A quantum dot of ten unit cubes in two layers

Layer 1:
A · ·
B C ·
D E F

Layer 2:
· · ·
G H I
J · ·

Layers are stacked along z, with x to the right and y up the page. Bound the lowest eigenvalue λ of the continuum −∇² in the union of A to J, with ψ = 0 on its surface. Which shared faces matter most to the lower bound?

Bounds are rounded outwards (lower ones down, upper ones up). Gaps and losses come from the printed bounds.

Enlarging the dot lowers λ, so the enclosing 3×3×2 box gives λ ≥ π²(1/9 + 1/9 + 1/4) ≥ 4.660. The ball of the same volume 10, with a radius just under 1.3366, lies lower too (Faber–Krahn), so λ ≥ π²/1.3366² ≥ 5.524. Along a wall-to-wall chord of length ℓ, the kinetic energy is at least π²/ℓ² per unit probability. Summed over the axis-parallel chords through a point, 1/ℓ² is 1/9 + 1/9 + 1/4 = 17/36 in D; 1/9 + 1/4 + 1/4 = 11/18 in B and G; 1/4 + 1/4 + 1/4 = 3/4 in C; 1/9 + 1/4 + 1 = 49/36 in E and H; 1/4 + 1/4 + 1 = 3/2 in J; 1/9 + 1 + 1 = 19/9 in A, F and I. So λ ≥ 17π²/36 ≥ 4.660.

A plane section, which costs at least its own lowest level (certified separately), can replace two of the chords. Each cube then pays for its section and for the chord normal to it.

normal | sections and their lower bounds | a cheapest cube | λ ≥
x | ABDGJ 4.69; CEH 9.58; F, I 19.73 | D: 4.69 + π²/9 | 5.78
y | BCGHI 4.69; DEFJ 9.35; A 19.73 | B: 4.69 + π²/9 | 5.78
z | ABCDEF 4.48; GHIJ 9.35 | B: 4.48 + π²/4 | 6.94

The inscribed 2×2×1 box BCDE gives λ ≤ 3π²/2 ≤ 14.81. A better trial state mixes the normalized ground states of three boxes, each extended by zero: u₁ on BCDE (2×2×1, level 14.81), u₂ on BCGH (2×1×2, level 14.81) and u₃ on BDGJ (1×2×2, level 14.81). Where they overlap, (∫uᵢuⱼ, ∫∇uᵢ·∇uⱼ) is (0.360, 2.67) for u₁u₂, u₁u₃ and u₂u₃. These are rounded to the safe side, and ψ = u₁ + u₂ + u₃ has ∫ψ² ≥ 5.16 and ∫|∇ψ|² ≤ 60.45, so λ ≤ 11.72.

Hersch's method gives each shared face its own number p, and adds p∫ψ² over that face to the energy on one side and −p∫ψ² on the other, which changes nothing in total. Each cube then separates into intervals with these Robin coefficients at their ends (∞ at walls), and λ is at least the lowest cube's level. The table gives each interval's two coefficients and its ground state, with rounded constants and coordinates measured within the cube, and adds up the exact levels, each rounded down.

cube | x ends: ground state | y | z | level ≥
A | (∞, ∞): sin(πx) | (−3.2, ∞): sinh(3.19(1−y)) | (∞, ∞): sin(πz) | 9.86 − 10.18 + 9.86 = 9.54
B | (∞, 0.5): sin(1.84x) | (0.6, 3.2): sin(1.51(1−y) + 0.44) | (∞, 0.7): sin(1.92z) | 3.37 + 2.27 + 3.68 = 9.32
C | (−0.5, ∞): sin(1.17(1−x)) | (1, ∞): sin(2.03(1−y)) | (∞, 0.9): sin(1.99z) | 1.35 + 4.11 + 3.97 = 9.43
D | (∞, 1): sin(2.03x) | (∞, −0.6): sin(1.05y) | (∞, 1): sin(2.03z) | 4.11 + 1.10 + 4.11 = 9.32
E | (−1, 3.2): sinh(0.766(1−x) + 0.24) | (∞, −1): y | (∞, ∞): sin(πz) | −0.59 + 9.86 = 9.27
F | (−3.2, ∞): sinh(3.19(1−x)) | (∞, ∞): sin(πy) | (∞, ∞): sin(πz) | −10.18 + 9.86 + 9.86 = 9.54
G | (∞, 1.1): sin(2.06x) | (1.1, ∞): sin(2.06(1−y)) | (−0.7, ∞): sin(0.921(1−z)) | 4.24 + 4.24 + 0.84 = 9.32
H | (−1.1, 3.2): sinh(0.924(1−x) + 0.30) | (∞, ∞): sin(πy) | (−0.9, ∞): sin(0.542(1−z)) | −0.86 + 9.86 + 0.29 = 9.29
I | (−3.2, ∞): sinh(3.19(1−x)) | (∞, ∞): sin(πy) | (∞, ∞): sin(πz) | −10.18 + 9.86 + 9.86 = 9.54
J | (∞, ∞): sin(πx) | (∞, −1.1): sinh(0.553y) | (−1, ∞): (1−z) | 9.86 − 0.31 = 9.55

Hence λ ≥ 9.27, set by E, which beats the planes' 6.94. Subdividing tightens this. Each row below uses the optimal p on its grid for the lower bound, and Rayleigh–Ritz with piecewise triquadratic functions for the upper one. Graded parts grow as 1:3:5 from both ends.

parts per side | numbers p | functions | lower | upper | gap/upper | time
1 | 12 | 25 | 9.37 | 10.63 | 12% | 10 ms
2 equal | 168 | 387 | 9.60 | 10.37 | 7.4% | 40 ms
4 equal | 1632 | 4039 | 9.89 | 10.28 | 3.8% | 0.4 s
4 graded | 1632 | 4039 | 9.99 | 10.25 | 2.5% | 0.3 s
6 graded | 5832 | 14795 | 10.10 | 10.23 | 1.3% | 1.9 s

The undivided cubes give 9.374 with optimal p. Here one face at a time is held at p = 0, a plain Neumann cut, and the others are re-optimized.

face | size of its best p | λ ≥ | loss
A–B | 3.23 | 8.787 | 0.587
G–J | 1.18 | 9.104 | 0.270
C–E | 1.04 | 9.115 | 0.259
B–G | 0.69 | 9.126 | 0.248
C–H | 0.95 | 9.151 | 0.223
G–H | 1.02 | 9.156 | 0.218
B–C | 0.58 | 9.175 | 0.199
D–J | 0.97 | 9.201 | 0.173
D–E | 0.92 | 9.214 | 0.160
B–D | 0.53 | 9.265 | 0.109
E–F | 3.23 | 9.294 | 0.080
H–I | 3.23 | 9.295 | 0.079